Weighted cluster bounds for the spinless t–V model on a chain with four-rings and three sites per cell at n = 1/2

Spinless fermions move on an infinite one-dimensional lattice with sites A, B and C in each cell. Each cell's bonds, with the far end's cell offset in brackets, are of four types:
  α: A–C
  β: B–C
  γ: A–A(1)
  δ: C–C(1)
Coordination numbers are 3 for A, 1 for B, and 4 for C.

  H = Σ_bonds [−t T_ij + V q_i q_j],

with T_ij = c†_i c_j + h.c. and q_i = n_i − ½. Here t = 1 and V = −0.5. There are n = 1/2 fermions per site, or 3/2 per cell, and e is the ground-state energy per site. How well do clusters of 2 to 14 sites bound e from below?

Bounds are rounded outwards (lower ones down, upper ones up). Unless stated otherwise, gaps and percentages come from the printed numbers.

Single bonds. First write H as a sum of two-site operators h.
  α, 1 per cell (1 = A, 2 = C): h = −T_12 − 0.5 q_1 q_2. With N = 0 to 2 fermions the lowest levels are −0.125, −0.875 and −0.125.
  β, 1 per cell (1 = B, 2 = C): the same h as α.
  γ, 1 per cell (1 = A, 2 = A): the same h as α.
  δ, 1 per cell (1 = C, 2 = C): the same h as α.
The minima add, so e ≥ [−0.875 − 0.875 − 0.875 − 0.875]/3 ≥ −1.1667.

Upper bounds come from trial states. Uncorrelated sites, filled at random, have energy 0. A Hartree–Fock state with about equal densities on equivalent sites gives e ≤ −0.6235. Matrix-product states of bond dimension 16, 40 and 100 give e ≤ −0.6249, −0.6265 and −0.6266. A gap is the distance from a lower bound to −0.6266, relative to the energy 0.6266 gained over the uncorrelated sites.

Anderson's clusters. Averaging a ground state over the lattice's symmetries keeps its energy and gives equivalent terms equal means. So if a cluster operator h has the same total coefficient, for each type of term, as one cell of H, then 3e = ⟨h⟩, which is at least the lowest level λ of h over all sectors of particle number. Particle–hole symmetry makes a chemical potential unnecessary. A cluster's means refer to the lowest state of h, or to a mixture if there are several. Several clusters (I, II, …) may share h, and then their λ add. In equal sharing, each of them counts once for every symmetric copy that it has per cell. The table gives the lower bound on e when each total is shared equally, and when the shares are optimized. Sites are named by position, so B1 is site B of cell 1.
row | sites | shape | bonds | largest sector | equal weights | optimized | gap | seconds
(a) | A0 B0 C0; A0 C0 A1; A0 C0 C1 | path; path; path | 1α 1β; 1α 1γ; 1α 1δ | 3 | −0.9438 | −0.9402 | 50% | <0.1
(b) | A0 B0 C0; B0 C0 C1; A0 A1 A2 | path; path; path | 1α 1β; 1β 1δ; 2γ | 3 | −0.8940 | −0.8888 | 42% | <0.1
(c) | A0 C0 A1 C1; A0 B0 C0 A1 | 4-ring; path | 2α 1γ 1δ; 1α 1β 1γ | 6 | −0.9053 | −0.8759 | 40% | <0.1
(d) | A0 B0 C0 C1; A0 A1 C1 A2 | star; star | 1α 1β 1δ; 1α 2γ | 6 | −0.7307 | −0.7307 | 17% | <0.1
(e) | A0 B0 C0 A1 C1 | 4-ring, one dangling site | 2α 1β 1γ 1δ | 10 | −0.7554 | −0.7525 | 20% | <0.1
(f) | A0 B0 C0 A1 B1 C1 | 4-ring, two dangling sites | 2α 2β 1γ 1δ | 20 | −0.7525 | −0.7525 | 20% | <0.1
(g) | A0 C0 A1 B1 C1 C2 | 4-ring, two dangling sites | 2α 1β 1γ 2δ | 20 | −0.7196 | −0.7129 | 14% | <0.1
(h) | A0 C0 A1 B1 C1 A2 C2 | two 4-rings, one dangling site | 3α 1β 2γ 2δ | 35 | −0.7141 | −0.6739 | 7.5% | <0.1
(i) | A0 B0 C0 A1 B1 C1 A2 C2 | two 4-rings, two dangling sites | 3α 2β 2γ 2δ | 70 | −0.7059 | −0.6687 | 6.7% | 0.2
(j) | A0 C0 A1 B1 C1 A2 C2 A3 | two 4-rings, two dangling sites | 3α 1β 3γ 2δ | 70 | −0.6902 | −0.6562 | 4.7% | 0.2
(k) | A0 C0 A1 B1 C1 A2 C2 A3 C3 | three 4-rings, one dangling site | 4α 1β 3γ 3δ | 126 | −0.7089 | −0.6534 | 4.3% | 0.4
(l) | A0 A1 C1 A2 B2 C2 A3 C3 A4 | two 4-rings, three dangling sites | 3α 1β 4γ 2δ | 126 | −0.6746 | −0.6489 | 3.6% | 0.2
(m) | A0 C0 A1 B1 C1 A2 B2 C2 A3 C3 | three 4-rings, two dangling sites | 4α 2β 3γ 3δ | 252 | −0.6920 | −0.6513 | 3.9% | 0.3
(n) | A0 C0 A1 B1 C1 A2 B2 C2 A3 C3 A4 C4 | four 4-rings, two dangling sites | 5α 2β 4γ 4δ | 924 | −0.6858 | −0.6439 | 2.8% | 2
(o) | A0 A1 C1 A2 B2 C2 A3 B3 C3 A4 C4 A5 | three 4-rings, four dangling sites | 4α 2β 5γ 3δ | 924 | −0.6712 | −0.6436 | 2.7% | 0.9
(p) | A0 C0 A1 C1 A2 B2 C2 A3 B3 C3 A4 C4 A5 C5 | five 4-rings, two dangling sites | 6α 2β 5γ 5δ | 3432 | −0.6867 | −0.6410 | 2.3% | 5
(q) | A0 C0 A1 B1 C1 A2 B2 C2 A3 B3 C3 A4 C4 A5 | four 4-rings, four dangling sites | 5α 3β 5γ 4δ | 3432 | −0.6639 | −0.6388 | 1.9% | 11
With equal weights (c), (e), (f), (k), (m), (n) and (p) each lose to some smaller cluster. Optimized, (j) with 8 sites beats every equal-weight row. At equal size, optimized (l) beats (k), (o) beats (n) and (q) beats (p) despite having fewer bonds.

Number the sites as listed, from 1. Row (a) has bonds α 13, β 23 in I, α 12, γ 13 in II and α 12, δ 23 in III. Its optimized weights round to
  h on I = −0.33 T_13 − T_23 − 0.16 q_1 q_3 − 0.5 q_2 q_3.
  h on II = −0.34 T_12 − T_13 − 0.17 q_1 q_2 − 0.5 q_1 q_3.
  h on III = −0.33 T_12 − T_23 − 0.17 q_1 q_2 − 0.5 q_2 q_3.
With 0, 1, 2, … fermions the lowest levels are about −0.17, −0.939, −0.939, −0.17 on I; −0.17, −0.943, −0.943, −0.17 on II; −0.17, −0.939, −0.939, −0.17 on III. The proved minima give e ≥ [−0.9391 − 0.9426 − 0.9389]/3 = −0.9402.

Row (e) has bonds α 13 45, β 23, γ 14, δ 35. Its optimized weights round to
  h = −0.61 T_13 − 0.39 T_45 − T_23 − T_14 − T_35 − 0.38 q_1 q_3 − 0.12 q_4 q_5 − 0.5 q_2 q_3 − 0.5 q_1 q_4 − 0.5 q_3 q_5.
The levels are about −0.50, −1.76, −2.257, −2.257, −1.76, −0.50. The proved minimum gives e ≥ −2.2574/3 ≥ −0.7525.

Row (g) has bonds α 12 35, β 45, γ 13, δ 25 56. Its optimized weights round to
  h = −0.35 T_12 − 0.65 T_35 − T_45 − T_13 − 0.57 T_25 − 0.43 T_56 − 0.16 q_1 q_2 − 0.34 q_3 q_5 − 0.5 q_4 q_5 − 0.5 q_1 q_3 − 0.25 q_2 q_5 − 0.25 q_5 q_6.
The levels are about −0.50, −1.64, −2.138, −2.131, −2.138, −1.64, −0.50. The proved minimum gives e ≥ −2.1385/3 ≥ −0.7129.

Row (l) has bonds α 23 46 78, β 56, γ 12 24 47 79, δ 36 68. In its certificate, h is the sum over rows of the coefficient times the average of the operators.
operators | equal share | mean at equal shares (uncertified) | optimized coefficient, rounded
T_ij on α bonds, total −1:
  T_23, T_78 | 2/3 | 0.60 | −0.3
  T_46 | 1/3 | 0.19 | −0.7
T_ij on γ bonds, total −1:
  T_12, T_79 | 1/2 | 0.58 | −0.31
  T_24, T_47 | 1/2 | 0.45 | −0.69
q_i q_j on α bonds, total −0.5:
  q_2 q_3, q_7 q_8 | 2/3 | −0.07 | −0.09
  q_4 q_6 | 1/3 | 0.004 | −0.41
q_i q_j on γ bonds, total −0.5:
  q_1 q_2, q_7 q_9 | 1/2 | −0.06 | −0.1
  q_2 q_4, q_4 q_7 | 1/2 | −0.03 | −0.4
The terms that leave no choice add −T_56 − (T_36 + T_68)/2 − 0.5 q_5 q_6 − 0.5(q_3 q_6 + q_6 q_8)/2.
The levels are about −0.50, −1.50, −1.77, −1.946, −1.943, −1.943, −1.946, −1.77, −1.50, −0.50. The proved minimum gives e ≥ −1.9465/3 ≥ −0.6489. Equal weights let ⟨T_23⟩ exceed ⟨T_46⟩ by 0.41, and the optimum brings both to about 0.38.

Reweighting (l) gains 0.0257, or 54% of its gap at equal weights. By the unrounded bounds of separate runs, reweighting only T_ij gives 96% of that gain and only q_i q_j gives 32%.

The gap 0.0223 of (l) splits among the terms of H by the difference of their uncertified means:
term | coefficient per site | mean in the bound | in the best trial state | part of the gap
T_ij on α bonds | −1/3 | 0.37582 | 0.34364 | 0.0107
T_ij on β bonds | −1/3 | 0.74896 | 0.77775 | −0.0096
T_ij on γ bonds | −1/3 | 0.56827 | 0.54539 | 0.0076
T_ij on δ bonds | −1/3 | 0.37266 | 0.33735 | 0.0118
q_i q_j on α bonds | −1/6 | −0.02000 | −0.01793 | −0.0003
q_i q_j on β bonds | −1/6 | −0.13285 | −0.14792 | 0.0025
q_i q_j on γ bonds | −1/6 | −0.06813 | −0.06351 | −0.0008
q_i q_j on δ bonds | −1/6 | −0.01763 | −0.01878 | 0.0002
These approximate parts add up to 0.0221.

Result: −0.6388 ≤ e ≤ −0.6266, a gap of 1.9%. The lower bound comes from row (q), by a separate certificate that is not shown.